Quantum Max Cut on a 4-regular graph with 9 vertices and 18 edges

On 9 qubits, hᵢⱼ = (1 − SWAPᵢⱼ)/2 projects on a singlet. Bound the top eigenvalue λ of Σ hᵢⱼ over the 18 edges 1–2, 1–3, 1–4, 1–8, 2–3, 2–5, 2–9, 3–4, 3–5, 4–5, 4–7, 5–6, 6–7, 6–8, 6–9, 7–8, 7–9, 8–9.

Bounds are rounded outwards (lower ones down, upper ones up). Percentages come from the printed bounds, and the share of λ that the matching achieves is rounded down.

Any state's score bounds λ from below. A maximum cut, {1,3,5,7,9} | {2,4,6,8}, misses 1–3, 3–5, 6–8, 7–9, and scores 14/2 as a product state. Singlets on the matching 1–8, 2–9, 4–7, 5–6 leave 1/4 on the other edges, and score 4 + 14/4 = 7.5.

From above, a star of d edges has Σh ≤ (d+1)/2, so the positive parts of 2⟨h⟩ − 1 form a fractional matching. Its dual, yᵢ + yⱼ ≥ 1 with y = 1/2 on every vertex, gives λ ≤ (18 + 4.5)/2 = 11.25.

Squares of Hermitian operators are nonnegative, and expand by h² = h and {hᵢⱼ, hᵢₖ} = (hᵢⱼ + hᵢₖ − hⱼₖ)/2. Images are under the 8 symmetries generated by (1 2)(4 5)(6 7)(8 9) and (2 4)(7 9).
  (8 − 3(h₁₂ + h₁₄) − 4(h₁₃ + h₁₈))² = 64 − 22.5(h₁₂ + h₁₄) − 28(h₁₃ + h₁₈) − 6(h₂₃ + h₂₈ + h₃₄ + h₄₈) − 4.5h₂₄ − 8h₃₈, weight 5, 4 images
  (2 − (h₁₃ + h₂₃ + h₃₄ + h₃₅))² = 4 − 1.5(h₁₃ + h₂₃ + h₃₄ + h₃₅) − 0.5(h₁₂ + h₁₄ + h₁₅ + h₂₄ + h₂₅ + h₄₅), weight 26
  (9 − 4(h₁₈ + h₆₈ + h₇₈ + h₈₉))² = 81 − 32(h₁₈ + h₆₈ + h₇₈ + h₈₉) − 8(h₁₆ + h₁₇ + h₁₉ + h₆₇ + h₆₉ + h₇₉), weight 3, 4 images
The weighted sum is ≥ 0, with constant 4×5×64 + 26×4 + 4×3×81 = 2356. Dropping non-edges, each coefficient of −h should reach 239:
  1–2, 1–4, 2–5, 4–5: 2×5×22.5 + 26×0.5 = 238, short by 1 each
  1–3, 2–3, 3–4, 3–5: 5×28 + 2×5×6 + 26×1.5 = 239
  1–8, 2–9, 4–7, 5–6: 5×28 + 3×32 = 236, short by 3 each
  6–7, 6–9, 7–8, 8–9: 2×3×8 + 2×3×32 = 240
  6–8, 7–9: 2×3×32 + 2×3×8 = 240
Since h ≤ 1, λ ≤ (2356 + 16)/239 < 9.9247.

Diagonalization certifies 9.02036 ≤ λ ≤ 9.02037. Measured from the lower end, the stars are 25% off and these squares 10%. At level k of a hierarchy, a semidefinite program finds the best sum of squares of degree-k polynomials in Paulis or swaps:
  Pauli level 1 (9 moments): λ ≤ 12.3119, 36% off
  swap level 1 (73 moments): λ ≤ 9.2895, 3.0% off
  Pauli level 2 (73 moments, 0.1 s): λ ≤ 9.1441, 1.4% off
  swap level 1 plus products of two edges (257 moments, 0.5 s): λ ≤ 9.02037, <0.001% off

Uncertified ⟨h⟩ at swap level 1 (in brackets, the top eigenstate), for one edge of each symmetry class: 0.52 (0.58) on 1–2, 0.42 (0.31) on 1–3, 0.72 (0.74) on 1–8, 0.55 (0.58) on 6–7, 0.23 (0.09) on 6–8. The relaxation puts 12.280 on the 36 pairs within {1…9}, where a total spin ≥ 1/2 allows (9 − 1)(9 + 3)/8 = 12. That constraint alone gives 9.1479, closing 53% of the gap.

Total spin 9/2 scores 0. For each lower total spin S, the top eigenvalue, and its bound from swap level 1 with ⟨hS²⟩ = S(S+1)⟨h⟩ imposed:
  S = 7/2, irrep [8,1], dimension 9 − 1 = 8: x/2 ≈ 3.309, where x² − 11x + 29 = 0; bound 3.330
  S = 5/2, irrep [7,2], dimension 36 − 9 = 27: 6.024; bound 6.149
  S = 3/2, irrep [6,3], dimension 84 − 36 = 48: 7.893; bound 8.069
  S = 1/2, irrep [5,4], dimension 126 − 84 = 42: 9.020; bound 9.148
Only S = 1/2 has a bound reaching λ.

By the printed squares alone, the matching achieves 7.5/9.9247 ≥ 75.5% of λ.